Energy bounds for the spin-½ Ising–XX chain with period-doubling bonds

An infinite chain has spins Sₙ of length ½ (ħ = 1). A bond of type A adds SᶻₙSᶻₙ₊₁ to H, and one of type B adds 0.25 (SˣₙSˣₙ₊₁ + SʸₙSʸₙ₊₁). The letters are those of the infinite word that A → AB, B → AA generates. Bound the ground-state energy per site, e.

Bounds are rounded outwards (lower ones down, upper ones up). Gaps come from the printed bounds.

The word begins ABAAABABABAAABAAABAAABAB. The letter counts transform by [[1, 2], [1, 0]], with leading eigenvalue 2, so A and B have frequencies 2/3 and 1/3. Counting longer words in the substituted ones gives theirs likewise. Share each term equally among the windows of three spins that hold it. H is the sum of the windows' operators, so e is at least the mean of their lowest levels.

bonds | frequency | operator | lowest level
AA | 1/3 | 0.5 Sᶻ₁Sᶻ₂ + 0.5 Sᶻ₂Sᶻ₃ | −0.25
AB | 1/3 | 0.5 Sᶻ₁Sᶻ₂ + 0.125 (Sˣ₂Sˣ₃ + Sʸ₂Sʸ₃) | −√5/16 ≈ −0.1398
BA | 1/3 | 0.125 (Sˣ₁Sˣ₂ + Sʸ₁Sʸ₂) + 0.5 Sᶻ₂Sᶻ₃ | −√5/16 ≈ −0.1398

So e ≥ −0.1766.

On four spins equal shares give −0.1775. Shares may depend on the word, if they still add up along the chain. These optimized and rounded ones do better:

bonds | frequency | operator | lowest level
AAA | 1/6 | Sᶻ₂Sᶻ₃ | −0.25
AAB | 1/6 | Sᶻ₂Sᶻ₃ + 0.15 (Sˣ₃Sˣ₄ + Sʸ₃Sʸ₄) | −√109/40 ≈ −0.2610
ABA | 1/3 | 0 | 0
BAA | 1/6 | 0.1 (Sˣ₁Sˣ₂ + Sʸ₁Sʸ₂) + Sᶻ₂Sᶻ₃ | −√26/20 ≈ −0.2550
BAB | 1/6 | 0.1 (Sˣ₁Sˣ₂ + Sʸ₁Sʸ₂) + Sᶻ₂Sᶻ₃ + 0.15 (Sˣ₃Sˣ₄ + Sʸ₃Sʸ₄) | −√5/8 ≈ −0.2795

So e ≥ −0.1743.

On five spins equal shares give −0.1744. These optimized and rounded ones do better:

bonds | frequency | operator | lowest level
AAAB | 1/6 | 0.26 Sᶻ₂Sᶻ₃ + 0.5 Sᶻ₃Sᶻ₄ + 0.07 (Sˣ₄Sˣ₅ + Sʸ₄Sʸ₅) | −(13 + √674)/200 ≈ −0.1948
AABA | 1/6 | 0.24 Sᶻ₁Sᶻ₂ + 0.4 Sᶻ₂Sᶻ₃ + 0.06 (Sˣ₃Sˣ₄ + Sʸ₃Sʸ₄) + 0.1 Sᶻ₄Sᶻ₅ | −(12 + √661)/200 ≈ −0.1885
ABAA | 1/6 | 0.1 Sᶻ₁Sᶻ₂ + 0.06 (Sˣ₂Sˣ₃ + Sʸ₂Sʸ₃) + 0.4 Sᶻ₃Sᶻ₄ + 0.24 Sᶻ₄Sᶻ₅ | −(12 + √661)/200 ≈ −0.1885
ABAB | 1/6 | 0.1 Sᶻ₁Sᶻ₂ + 0.06 (Sˣ₂Sˣ₃ + Sʸ₂Sʸ₃) + 0.4 Sᶻ₃Sᶻ₄ + 0.05 (Sˣ₄Sˣ₅ + Sʸ₄Sʸ₅) | −(5 + √461)/200 ≈ −0.1324
BAAA | 1/6 | 0.06 (Sˣ₁Sˣ₂ + Sʸ₁Sʸ₂) + 0.5 Sᶻ₂Sᶻ₃ + 0.26 Sᶻ₃Sᶻ₄ | −(13 + √661)/200 ≈ −0.1935
BABA | 1/6 | 0.06 (Sˣ₁Sˣ₂ + Sʸ₁Sʸ₂) + 0.4 Sᶻ₂Sᶻ₃ + 0.08 (Sˣ₃Sˣ₄ + Sʸ₃Sʸ₄) + 0.1 Sᶻ₄Sᶻ₅ | −0.1374

So e ≥ −0.1726.

From above, cut the chain into blocks in symmetrized ground states, so that cut bonds average to zero. For example, open blocks have ground energies −0.250 for A, −0.125 for B, −0.750 for AAA, −0.530 for AAB, −0.515 for ABA and −0.354 for BAB. Optimized cuts give e ≤ −0.12499 for blocks of up to 2 spins, −0.1679 for 4, −0.1688 for 6, −0.1698 for 8, −0.1698 for 10, −0.1705 for 12 and −0.1706 for 14. With up to six, the main blocks are AAABA (37% of the spins), ABAAA (37%) and AAA (17%). After 10 substitutions A and B become blocks of 1024 and 1024 spins that tile the chain with the frequencies of A and B. On them, matrix-product states of bond dimension 16 have energies of at most −175.826 and −175.826, so the mean energy over the mean length gives e ≤ −0.17170.

In the optimized lower bounds below, each window may pass to the next any operator on their common spins, which can beat the shares printed above. A gap is the distance to −0.17170, as a fraction of |e| ≈ 0.17170.

spins | words | equal shares | gap | optimized | gap | time
3 | 3 | −0.1766 | 2.9% | −0.1766 | 2.9% | 0.07 s
4 | 5 | −0.1775 | 3.4% | −0.1742 | 1.5% | 0.2 s
5 | 6 | −0.1744 | 1.6% | −0.17246 | 0.44% | 0.3 s
6 | 8 | −0.1743 | 1.5% | −0.17217 | 0.27% | 0.7 s
7 | 10 | −0.1736 | 1.1% | −0.17197 | 0.16% | 8 s

Hence −0.17197 ≤ e ≤ −0.17170. The lower bound comes from the optimized windows of seven spins in this table, by a separate certificate that is not printed.